12 repelling beads joined by 11 springs into a tree

Classical beads a to l move in three dimensions. Each of the springs ab, bc, bj, bk, bl, cd, ce, cf, cg, ch, ci has the energy r²/2, and each of the 66 pairs of beads adds 1/r, r being their distance. Springs can cross. Enclose the lowest energy E₀.

Bounds are rounded outwards (lower ones down, upper ones up), the best c down, and energies in other dimensions up. Unless stated otherwise, gaps come from the printed bounds.

For any w > 0, 1/r ≥ m(w) − wr²/2 with m = (3/2)w^(1/3), and equality at w = 1/r³. Giving each pair a weight w leaves Σ m(w) plus a quadratic form in the positions, with the matrix Ω = L − L(w), where L is the springs' graph Laplacian and L(w) that of the weights. So Ω ⪰ 0 proves E₀ ≥ Σ m(w).

Equal weights. The degrees are 1, 5, 7, 1, 1, 1, 1, 1, 1, 1, 1, 1, and det(λ − L) = λ(λ − 1)⁸(λ³ − 14λ² + 49λ − 12). Its lowest nonzero root, 0.2645, must cover the eigenvalue 12w of L(w), so w = 0.02204 (rounded down) and E₀ ≥ 27.75.

Paths. There are 11, 31, 24 pairs at graph distances D = 1, 2, 3. Try w = c/D³. By Cauchy–Schwarz a pair's r² is at most D times the sum of r² along a shortest path, so it loads each spring there by c/D², shared equally among such paths. The loads, divided by c, are
bc: 1 + 10/4 + 24/9 = 6.1667
cd ce cf cg ch ci: 1 + 6/4 + 4/9 = 2.9444
ab bj bk bl: 1 + 4/4 + 6/9 = 2.6667
Loads up to 1 keep Ω ⪰ 0, so c ≈ 0.1622. The unrounded c gives m ≈ 0.8180, 0.4090, 0.2727 and E₀ ≥ 28.22. Testing Ω directly allows c = 0.279, for 33.81.

Free weights. E is convex in the Gram matrix of the beads, so its minimum in 11 dimensions is easy to find, and its unrounded distances give the best w, here rounded down.
pairs | D | r | w | m | r in 3D
ab bj bk bl | 1 | 1.392 | 0.371 | 1.0778 | 1.40
bc | 1 | 2.393 | 0.0729 | 0.6266 | 2.44
cd ce cf cg ch ci | 1 | 1.471 | 0.314 | 1.0195 | 1.47–1.54
ac cj ck cl | 2 | 3.296 | 0.0279 | 0.4549 | 3.35
aj ak al jk jl kl | 2 | 1.992 | 0.126 | 0.7520 | 1.73–2.44
bd be bf bg bh bi | 2 | 3.174 | 0.0312 | 0.4722 | 3.05–3.97
de df dg dh di ef eg eh ei fg fh fi gh gi hi | 2 | 2.166 | 0.0984 | 0.6925 | 1.70–2.76
ad ae af ag ah ai dj dk dl ej ek el fj fk fl gj gk gl hj hk hl ij ik il | 3 | 3.978 | 0.0158 | 0.3764 | 3.37–4.81
Ω has the diagonal 0.128, 3.256, 4.932, 0.1, 0.1, 0.1, 0.1, 0.1, 0.1, 0.128, 0.128, 0.128, and exact elimination finds only the positive pivots 0.128, 0.172, 1.30, 0.001, 0.001, 0.001, 0.001, 0.001, 0.0009, 0.002, 0.001. So E₀ ≥ 39.64. Weights of 14 digits (<0.01 s) give 39.67, and with the best of 150 descents in 3D,
39.67 ≤ E₀ ≤ 40.40.

Relative to the upper bound, the gap is 31% with equal weights, 30% with paths, 16% with the best c and 1.8% with free weights. The relaxed optimum spans 9 dimensions (numerically), with Σx² = 32.7, 2.35, 2.35, 2.35, 2.35, 2.35, 1.98, 1.98, 1.98 along its principal axes. The trial has Σx² = 35.2, 8.24, 8.24. Of the gap, from unrounded values, under 0.1% is the quadratic form Ω, and the tangents lose over 99.9%, led by the rows of de (61.3%), aj (17.4%) and ad (16.8%). The best energies found in 1D (51.45) and in 2D (42.17) obey the same bound.